Three-spin clusters in a Heisenberg magnet on an infinite chain of linked squares

Site i has spin sᵢ and spin vector Sᵢ (ħ = 1). H is the sum of h over all shifts of the site numbers by multiples of 4. Enclose the ground-state energy per cell, e₀, for
  (a) h = S₁·S₂ + S₁·S₃ + S₂·S₄ + S₃·S₄ + S₄·S₅, with all spins 1/2
  (b) h = 2S₁·S₂ + 2S₁·S₃ + 4S₂·S₄ + 4S₃·S₄ + S₄·S₅, with all spins 1/2
  (c) h = 2S₁·S₂ + 2S₁·S₃ + 4S₂·S₄ + 4S₃·S₄ − S₄·S₅, with all spins 1/2
  (d) h = 4S₁·S₂ + 4S₁·S₃ + 3S₂·S₄ + 3S₃·S₄ + 3S₄·S₅, with all spins 1/2

(a) Giving each term its own lowest eigenvalue, e₀ ≥ −15/4. On the doublets of three spins ½, the swaps 2Sᵢ·Sⱼ + ½ act as reflections in mirrors 60° apart. So a cluster with couplings u, v, w has the levels −(u + v + w)/4 ± R/2, with R² = u² + v² + w² − uv − uw − vw, and a quartet at (u + v + w)/4. Translates of a term count as the same term. Split h into these parts:
  (1/2)S₁·S₂ + (1/2)S₂·S₄ has R² = 1/4 + 1/4 − 1/4 = 1/4, minimum −1/2
  (1/2)S₁·S₃ + (1/2)S₃·S₄ has R² = 1/4, minimum −1/2
  (1/2)S₂·S₄ + (1/2)S₃·S₄ has R² = 1/4, minimum −1/2
  (1/2)S₄·S₅ + (1/2)S₅·S₆ has R² = 1/4, minimum −1/2
  (1/2)S₄·S₅ + (1/2)S₅·S₇ has R² = 1/4, minimum −1/2
The shared terms add up: 1/2 + 1/2 = 1 for S₁·S₂, S₂·S₄, S₁·S₃, S₃·S₄, S₄·S₅. So e₀ ≥ −5/2 = −2.5.

For an upper bound, take the state, repeated every four sites, with
  S₁ + S₄ (spin 1) and S₂ + S₃ (spin 1) coupled to spin 0, with scalar product −2
In a group of sites at its largest spin p, Sᵢ acts as sᵢ/p times the group's spin, and an inner bond gives sᵢsⱼ. A bond between separate factors of the state gives ⟨Sᵢᶻ⟩⟨Sⱼᶻ⟩. This gives ⟨h⟩ = −1/2 − 1/2 − 1/2 − 1/2 = −2.

Hence −2.5 ≤ e₀ ≤ −2, a gap of 25% of the trial energy's depth below the spectrum's mean (at 0). A ring of 12 sites gives −2.086 (uncertified).

(b) Term by term, e₀ ≥ −39/4. Split h into these parts:
  (3/2)S₁·S₂ + (3/2)S₂·S₄ has R² = 9/4 + 9/4 − 9/4 = 9/4, minimum −3/2
  (3/2)S₁·S₃ + (3/2)S₃·S₄ has R² = 9/4, minimum −3/2
  (5/2)S₂·S₄ + (5/2)S₃·S₄ has R² = 25/4 + 25/4 − 25/4 = 25/4, minimum −5/2
  (1/2)S₄·S₅ + (1/2)S₅·S₆ has R² = 1/4, minimum −1/2
  (1/2)S₄·S₅ + (1/2)S₅·S₇ has R² = 1/4, minimum −1/2
Here 3/2 + 1/2 = 2 for S₁·S₂, S₁·S₃; 3/2 + 5/2 = 4 for S₂·S₄, S₃·S₄; 1/2 + 1/2 = 1 for S₄·S₅. So e₀ ≥ −13/2 = −6.5.

For an upper bound, take the state, repeated every four sites, with
  S₂ + S₃ (spin 1) and S₁ + S₄ (spin 1) coupled to spin 0, with scalar product −2
This gives ⟨h⟩ = 2·(−1/2) + 2·(−1/2) + 4·(−1/2) + 4·(−1/2) = −6.

Hence −6.5 ≤ e₀ ≤ −6, a gap of 8.3% of the trial energy's depth below the spectrum's mean (at 0). A ring of 12 sites gives −6.027.

(c) Term by term, e₀ ≥ −37/4. Split h into these parts:
  −S₄·S₅ ≥ −1/4
  2S₁·S₂ + 2S₂·S₄ has R² = 4 + 4 − 4 = 4, minimum −2
  2S₁·S₃ + 2S₃·S₄ has R² = 4, minimum −2
  2S₂·S₄ + 2S₃·S₄ has R² = 4, minimum −2
Here 2 + 2 = 4 for S₂·S₄, S₃·S₄. So e₀ ≥ −25/4 = −6.25.

For an upper bound, take the state, repeated every four sites, with
  S₂ + S₃ (spin 1) and S₁ + S₄ (spin 1) coupled to spin 0, with scalar product −2
This gives ⟨h⟩ = 2·(−1/2) + 2·(−1/2) + 4·(−1/2) + 4·(−1/2) = −6.

Hence −6.25 ≤ e₀ ≤ −6, a gap of 4.2% of the trial energy's depth below the spectrum's mean (at 0). A ring of 12 sites gives −6.024.

(d) Term by term, e₀ ≥ −51/4. Split h into these parts:
  (5/2)S₁·S₂ + (5/2)S₂·S₄ has R² = 25/4 + 25/4 − 25/4 = 25/4, minimum −5/2
  (5/2)S₁·S₃ + (5/2)S₃·S₄ has R² = 25/4, minimum −5/2
  (1/2)S₂·S₄ + (1/2)S₃·S₄ has R² = 1/4 + 1/4 − 1/4 = 1/4, minimum −1/2
  (3/2)S₄·S₅ + (3/2)S₅·S₆ has R² = 9/4 + 9/4 − 9/4 = 9/4, minimum −3/2
  (3/2)S₄·S₅ + (3/2)S₅·S₇ has R² = 9/4, minimum −3/2
Here 5/2 + 3/2 = 4 for S₁·S₂, S₁·S₃; 5/2 + 1/2 = 3 for S₂·S₄, S₃·S₄; 3/2 + 3/2 = 3 for S₄·S₅. So e₀ ≥ −17/2 = −8.5.

For an upper bound, take the state, repeated every four sites, with
  S₂ + S₃ (spin 1) and S₁ + S₄ (spin 1) coupled to spin 0, with scalar product −2
This gives ⟨h⟩ = 4·(−1/2) + 4·(−1/2) + 3·(−1/2) + 3·(−1/2) = −7.

Hence −8.5 ≤ e₀ ≤ −7, a gap of 21% of the trial energy's depth below the spectrum's mean (at 0). A ring of 12 sites gives −7.217.